Closed-walk bounds for the Γ-matrix Kitaev model on a five-coordinated tetragonal net, K = (2, 3, 2)

Spins 3/2, each with five anticommuting Hermitian matrices Γ that square to 1, sit on an infinite five-coordinated tetragonal net. Its 3D cell has four sites (A1 to A4), and A4(1,0,−1) is A4 shifted by (1,0,−1) cells. Each cell's ten bonds form three symmetry classes:
class 1, K₁ = 2: A1–A4(1,0,−1), A2–A3(1,2,1) (making dimers)
class 2, K₂ = 3: A1–A4(1,0,0), A1–A4(0,0,−1), A2–A3(0,1,0), A2–A3(1,1,1) (making chains)
class 3, K₃ = 2: A1–A2, A1–A3, A2–A4, A3–A4 (making squares)
A site uses a different Γ for each of its bonds in H = Σ K ΓᵢΓⱼ. Bound the ground-state energy per site, e, without assuming a flux sector.

Bounds are rounded outwards (lower ones down, upper ones up), and any percentage after “over” down. Gaps come from the printed bounds.

Kitaev's mapping turns H into free Majorana fermions with conserved bond signs uᵢⱼ = −uⱼᵢ = ±1. For the best signs, e = −⟨|ε|⟩/2, averaged over the eigenvalues ε of Mᵢⱼ = iKuᵢⱼ. Row sums show |ε| ≤ 12. The moments μₙ = ⟨εⁿ⟩ count closed walks, and odd loops cancel against their reverses. Let w₁, w₂, w₃ be the mean product of iu around these loops, from −1 (π flux) to 1:
w₁: A1–A2–A4–A3, one square a cell
w₂: A1–A3–A2(0,−1,0)–A3(1,0,1)–A1(1,0,1)–A4(1,0,0), four hexagons a cell
w₃: A1–A4(1,0,0)–A1(1,0,1)–A4(2,0,0)–A1(1,0,0)–A4(1,0,−1), two hexagons a cell
With ΣK² = 30 at A1,
  μ₂ = 30
  μ₄ = 1590 + 32w₁
  μ₆ = 100500 + 4992w₁ + 3888w₂ + 1944w₃
  μ₈ = 6947462 + 582656w₁ + 705024w₂ + 352512w₃ + 264832v
where −1 ≤ v ≤ 1 averages the 63 further loops a cell that 8 steps can trace.

Cauchy–Schwarz gives e ≥ −√μ₂/2 ≥ −2.7387. An even polynomial that touches t = |ε| from above at 4 and 8 uses more:
  180224 + 19200t² − 192t⁴ + t⁶ − 110592t = (t − 4)²(t − 8)²(176 + 24t + t²) ≥ 0.
Averaging gives 110592⟨|ε|⟩ ≤ 551444 − 1152w₁ + 3888w₂ + 1944w₃, which is at most 558428, at w₁ = −1, w₂ = 1 and w₃ = 1. So e ≥ −139607/55296 > −2.5248.

For a trial sector, take u = 1 along each bond as listed, but −1 on A2–A3(1,2,1), A3–A4, A2(0,0,1)–A4(0,0,1), A2(0,0,2)–A3(1,2,3), A3(0,0,2)–A4(0,0,2) and A2(0,0,3)–A4(0,0,3), repeated by (2,1,2), (1,0,−1) and (0,1,0). Then w₁ = −1, w₂ = 1 and w₃ = 1, and this sector has μ₄ = 1558 and μ₆ = 101340. Hölder's inequality gives e ≤ −√(μ₂³/μ₄)/2 ≤ −2.0814, and polynomials under |ε| of degree 8, 12 and 32 give −2.3392, −2.4136 and −2.4672. An uncertified band sum is −2.4713.

Any even polynomial above |ε| on [0, 12] bounds e from below once every loop is given its worst flux. A linear program picks one of each degree, and Sturm's theorem checks it. The last two columns describe the uncertified optimum, and like the gap they use the loop relations.
degree | loop types | e ≥ | with loop relations | relative gap to −2.4672 | touches at t | w₁, w₂, w₃
2 | 0 | −2.7387 | −2.7387 | 11% | 5.5 | –
4 | 1 | −2.6317 | −2.6317 | 6.7% | 4.9, 12.0 | −1
6 | 3 | −2.5215 | −2.5215 | 2.2% | 3.7, 8.3 | −1, 1, 1
8 | 16 | −2.5155 | −2.5100 | 1.7% | 3.5, 8.0, 12.0 | −1, 1, 1
10 | 63 | −2.5123 | −2.4899 | 0.92% | 2.9, 6.5, 9.1 | −1, 1, 1
12 | 415 | −2.5123 | −2.4867 | 0.79% | 2.8, 6.2, 9.0, 12.0 | −1, 1, 1
The 8124 loop relations at degree 12 are among the linear inequalities that follow when two loops' signs fix that of a third.

The best lower bound is the table's entry for degree 12 with loop relations, from a separate polynomial that isn't printed. So −2.4867 ≤ e ≤ −2.4672. At degree 12 with the loop relations, w₁ ≥ 0.37 would force e ≥ −2.4669, so over 31% of those squares have π flux; and w₂ ≤ 0.14 would force e ≥ −2.4669, so over 57% of those hexagons have zero flux. The 0.0195 between the bounds is too wide for this energy argument to fix the sign of w₁ or w₃.